The dipole moment μ_y of β-alanine from energy bounds alone

β-Alanine, C₃H₇NO₂, has the SMILES NCCC(=O)O, whose order numbers its heavy atoms. The conformer taken has these (x, y, z) in Å: N1 (0.10, 0.14, 2.19), C2 (0.04, −0.53, 0.89), C3 (0.03, 0.51, −0.22), C4 (0.06, −0.10, −1.60), O5 (0.09, −1.29, −1.86), O6 (0.04, 0.85, −2.57), H on N1 (−0.79, 0.60, 2.38), H on N1 (0.21, −0.55, 2.93), H on C2 (−0.82, −1.21, 0.76), H on C2 (0.94, −1.15, 0.79), H on C3 (0.89, 1.18, −0.12), H on C3 (−0.85, 1.16, −0.15), H on O6 (0.06, 0.37, −3.42). Ĥ is the Coulomb Hamiltonian of 8 electrons (40 more are frozen) in 7 orbitals: 21a² 22a² 23a² 24a² of Hartree–Fock (RHF) in cc-pVDZ, and the span of their 3 most occupied MP2 natural virtuals. Its rounded integrals define a finite-basis problem, not the continuum one. Energies are in mEh, with totals counted from E(RHF) = −321.897 Eh. The Fock levels are 21a −498 (44% on H), 22a −475 (57% on O5), 23a −448 (70% on O5), 24a −397 (76% on N1), 25a 400 (59% on C4), 26a 862 and 27a 952. Percentages are uncertified weights of orbitals on atoms (all H together) and, below, of vectors in excitations i → a of the RHF determinant (only the largest are listed).

ψ is the lowest of 490 ¹A states (in C₁), and A is the dipole moment μ_y, Σqy over all charges q, about the centre of nuclear charge (in D). Operators are projected on these states. Enclose ⟨A⟩ in ψ from the concavity of the lowest energy of Ĥ + λA, using a sharp floor under the second level and these trial states, found anew at each λ in fixed orbitals: configuration interaction truncated by excitation rank. Bounds are rounded outwards. Widths are taken from the printed bounds; other table entries, intermediate steps and diagnostics use unrounded values.

As exceptions, the worked example's bounds on ⟨A⟩, its δ, each λ* and ratios quoted in the text come from the printed numbers. The Ritz bound U is rounded up, and Temple's L down.

Shell by shell, RHF gives −8.904 (frozen electrons) + 2×0.196 (21a) + 2×1.991 (22a) + 2×3.056 (23a) − 2×0.383 (24a) ≈ 0.82. A's spectrum lies between A₋ = −11.8 and A₊ = 14.9. With ψ as a trial state, the lowest ¹A level of Ĥ + λ(A − 0.8) obeys E₀(λ) ≤ E₀(0) + λ(⟨A⟩ − 0.8). So ⟨A⟩ is enclosed by a Ritz bound U ≥ E₀(0) and Temple's L = E − σ²/(β − E) ≤ E₀(±λ), where E and σ are a trial state's mean energy and spread. β is the second level (at λ = 0, 97% 23a → 25a) rounded down, and is proved by an untimed Cholesky factorization after lifting the lowest state. λ is in mEh per D.

CISDT (255 functions) has U = −44.25. At λ = 20, L = −49.927 − 45.267²/(370 + 49.927) ≈ −54.81, so ⟨A⟩ ≥ 0.8 + (−54.81 + 44.25)/20 ≈ 0.2. At λ = −20, L = −51.537 − 46.193²/(396 + 51.537) ≈ −56.31, so ⟨A⟩ ≤ 0.8 + (−44.25 + 56.31)/20 ≈ 1.5.
λ | E | σ | β | L | ⟨A⟩
−100 | −204.95 | 24.0 | 295 | −206.11 | ≤ 2.5
−50 | −86.42 | 36.0 | 390 | −89.14 | ≤ 1.7
−20 | −51.54 | 46.2 | 396 | −56.31 | ≤ 1.5
−10 | −46.28 | 47.7 | 393 | −51.46 | ≤ 1.6
−5 | −44.86 | 48.0 | 391 | −50.16 | ≤ 2.0
0 | −44.26 | 48.0 | 388 | −49.60 | –
5 | −44.46 | 47.8 | 384 | −49.79 | ≥ −0.4
10 | −45.47 | 47.2 | 380 | −50.72 | ≥ 0.1
20 | −49.93 | 45.3 | 370 | −54.81 | ≥ 0.2
50 | −82.52 | 34.2 | 323 | −85.41 | ≥ −0.1
100 | −198.04 | 24.5 | 201 | −199.56 | ≥ −0.8

Summed over excited states, the uncertified curvature −E₀″(0) is χ = 2×2.21²/613 (85% 22a → 25a) + 2×2.21²/1102 (63% 23a → 26a) + 2×1.32²/1108 (47% 24a → 27a) + 2×0.818²/1184 (76% 21a → 27a) + … ≈ 0.0321. If the uncertainty δ = U − L(0) = 5.35 and χ stayed constant, ±λ would give a width of 2δ/λ + χλ, which is least, 1.2, at λ* = √(10.70/0.0321) ≈ 18. Of the actual 1.3, rounding aside, about 57% comes from curvature, 37% from the errors of L and the rest from the error of U.

For each trial space, trying round λ in a range set by λ*, the excitation gap and A's spread, and with the width in units of 0.0239, the distance from RHF's 0.8174 to the uncertified true 0.8413:
trial | dimension | ms each | δ | λ* | best λ tried | lower | upper | width
RHF | 1 | <0.1 | 210 | 110 | ±50 | −8 | 8 | 670
CISD | 91 | 0.9 | 5.4 | 18 | ±20 | 0.0 | 1.6 | 67
CISDT | 255 | 5 | 5.3 | 18 | ±20 | 0.2 | 1.5 | 54
CISDTQ | 420 | 14 | 0.030 | 1.4 | ±1 | 0.794 | 0.887 | 3.9
CISDTQ5 | 480 | 20 | 0.029 | 1.3 | ±1 | 0.796 | 0.887 | 3.8

From CISDT to CISDTQ5, δ shrinks 180-fold and the width 14-fold. Every interval contains the RHF value, 0.8174, so the direction of the correlation shift is not decided. ⟨A⟩ is positive, as CISDT is the first to prove. Of the uncertified shift, 0.0239, changes of occupation (chiefly 22a −0.030, 23a −0.015, 25a +0.030, 26a +0.014 and 27a +0.008) supply 0.0019. The other 0.0220 is off-diagonal, A_pq times the density matrix, with its largest terms from 22a–25a (2×2.55×0.00773 ≈ 0.039) and 23a–26a (2×1.51×(−0.00549) ≈ −0.017).

Varying N1–C2 (moving its two sides rigidly), with new orbitals but λ kept near its best value above, CISDTQ5 gives:
N1–C2 | RHF value | β − U | δ | λ | lower | upper
1.30 Å | 0.939 | 433 | 0.023 | ±1 | 0.925 | 1.006
1.46 Å | 0.817 | 433 | 0.029 | ±1 | 0.796 | 0.887
1.70 Å | 0.688 | 434 | 0.046 | ±2 | 0.68 | 0.80
2.00 Å | 0.562 | 283 | 0.26 | ±5 | 0.49 | 0.82
2.30 Å | 0.466 | 181 | 0.27 | ±5 | 0.50 | 0.86